20 free fermions in a polyomino of 15 squares

· · A · · ·
B C D · · ·
E F G H I ·
J K L M N O

A to O are unit squares. Spinless fermions fill the lowest 20 levels λₙ of the continuum −∇² in their union, which has hard walls. Bound each level and the total energy. Is Weyl's two-term formula a bound?

Bounds are rounded outwards (lower ones down, upper ones up). Gaps and percentages come from the printed numbers.

With area 15, the Li–Yau bound on the sum is 2π×20²/15 ≥ 167.5. Cutting the region into rectangles, and freeing each side that isn't entirely wall, lowers every level. A rectangle's levels are π² times the sum of (half-waves/length)² along x and y:

piece | size | hard on | levels/π²
A | 1×1 | left, right, top | 1 + (1/2)² = 5/4; too high: 1 + (3/2)² = 13/4
BCDEFGJKL | 3×3 | left, bottom | (1/6)² + (1/6)² = 1/18; (1/6)² + (1/2)² = 5/18; (1/2)² + (1/6)² = 5/18; (1/2)² + (1/2)² = 1/2; (1/6)² + (5/6)² = 13/18; (5/6)² + (1/6)² = 13/18; (1/2)² + (5/6)² = 17/18; (5/6)² + (1/2)² = 17/18; (1/6)² + (7/6)² = 25/18; (5/6)² + (5/6)² = 25/18; (7/6)² + (1/6)² = 25/18; (1/2)² + (7/6)² = 29/18; (7/6)² + (1/2)² = 29/18; too high: (5/6)² + (7/6)² = 37/18
HIMN | 2×2 | bottom, top | 0 + (1/2)² = 1/4; (1/2)² + (1/2)² = 1/2; 0 + 1 = 1; (1/2)² + 1 = 5/4; 1 + (1/2)² = 5/4; too high: 1 + 1 = 2
O | 1×1 | right, bottom, top | (1/2)² + 1 = 5/4; too high: (3/2)² + 1 = 13/4

Hard partitions raise every level:

piece | size | levels/π²
A, O | 1×1 | 1 + 1 = 2; too high: 1 + 2² = 5
BCDEFGJKL | 3×3 | (1/3)² + (1/3)² = 2/9; (1/3)² + (2/3)² = 5/9; (2/3)² + (1/3)² = 5/9; (2/3)² + (2/3)² = 8/9; (1/3)² + 1 = 10/9; 1 + (1/3)² = 10/9; (2/3)² + 1 = 13/9; 1 + (2/3)² = 13/9; (1/3)² + (4/3)² = 17/9; (4/3)² + (1/3)² = 17/9; 1 + 1 = 2; (2/3)² + (4/3)² = 20/9; (4/3)² + (2/3)² = 20/9; too high: 1 + (4/3)² = 25/9
HIMN | 2×2 | (1/2)² + (1/2)² = 1/2; (1/2)² + 1 = 5/4; 1 + (1/2)² = 5/4; 1 + 1 = 2; (1/2)² + (3/2)² = 5/2; (3/2)² + (1/2)² = 5/2; too high: 1 + (3/2)² = 13/4

Crouzeix–Raviart levels μₙ on triangles of diameter at most h give 1/λₙ ≤ 1/μₙ + (0.1893h)² (Liu). This proves λ₂₃ ≥ 25.1, which lets the Lehmann–Goerisch method turn 22 piecewise polynomial Ritz functions into lower bounds. Level by level, there are four lower bounds and two upper ones:

n | ≥ cut | ≥ enclosing 6×4 box | ≥ Liu | ≥ Lehmann | ≤ Ritz | ≤ partitioned
1 | 0.54 | 0.89 | 1.87 | 1.8867 | 1.8868 | 2.20
2 | 2.46 | 1.71 | 3.40 | 3.4203 | 3.4204 | 4.94
3 | 2.74 | 2.74 | 5.04 | 5.0818 | 5.0819 | 5.49
4 | 2.74 | 3.08 | 5.23 | 5.2735 | 5.2736 | 5.49
5 | 4.93 | 3.56 | 7.30 | 7.3665 | 7.3666 | 8.78
6 | 4.93 | 4.93 | 8.47 | 8.5706 | 8.5707 | 10.97
7 | 7.12 | 5.00 | 9.80 | 9.9148 | 9.9150 | 10.97
8 | 7.12 | 5.82 | 10.45 | 10.5839 | 10.5840 | 12.34
9 | 9.32 | 6.64 | 11.05 | 11.1631 | 11.1633 | 12.34
10 | 9.32 | 6.85 | 12.18 | 12.3376 | 12.3377 | 14.26
11 | 9.86 | 7.47 | 13.18 | 13.3509 | 13.3510 | 14.26
12 | 12.33 | 8.01 | 13.39 | 13.5821 | 13.5822 | 18.65
13 | 12.33 | 9.32 | 15.21 | 15.4402 | 15.4404 | 18.65
14 | 12.33 | 9.93 | 16.34 | 16.6108 | 16.6110 | 19.74
15 | 12.33 | 10.14 | 16.43 | 16.6801 | 16.6805 | 19.74
16 | 13.70 | 10.48 | 18.29 | 18.5657 | 18.5667 | 19.74
17 | 13.70 | 10.96 | 19.35 | 19.7391 | 19.7393 | 19.74
18 | 13.70 | 12.33 | 19.57 | 19.9196 | 19.9208 | 21.94
19 | 15.90 | 12.33 | 20.66 | 21.0580 | 21.0601 | 21.94
20 | 15.90 | 12.40 | 21.56 | 21.9968 | 22.0003 | 24.68

Below, bracketing sums the cut and partitioned columns, and the finer Liu row and the last row sum theirs. The other rows are separate runs. Rows with a polynomial degree use Lehmann–Goerisch and Ritz, on meshes that are plain or graded towards the re-entrant corners. Liu's totals are compared with the last upper bound.

method | size | total ≥ | total ≤ | gap/upper | time
bracketing | 4 and 4 pieces | 183 | 287 | 36% | –
Liu, h = 0.50 | 340 edges | 205.6 | – | 19% | 60 ms
Liu, h = 0.13 | 5680 edges | 248.7 | – | 1.5% | 0.9 s
degree 2 | 101 functions | no bound, as Ritz value 22 is 27.66 | 273.8 | – | 9 ms
degree 3 | 241 functions | 243 | 254 | 4.3% | 40 ms
degree 3, graded | 547 functions | 247.8 | 253.5 | 2.2% | 70 ms
degree 5, graded | 2441 functions | 252.542 | 252.553 | 0.0044% | 0.3 s

With perimeter 20, Weyl's (15λ − 20√λ)/(4π) = n − 1/2 gives 2.55, 3.88, 5.11, 6.27, 7.40, 8.49, 9.57, 10.6, 11.7, 12.7, 13.7, 14.8, 15.8, 16.8, 17.8, 18.8, 19.7, 20.7, 21.7, 22.7. It is over 0.6% too high for n = 1, 2, 4, 9, 10, 11, 12, 13, 14, 15, 16, 18, 19 and 20 and over 0.6% too low for n = 6 and 7, so it bounds the levels from neither side. Its total is 261.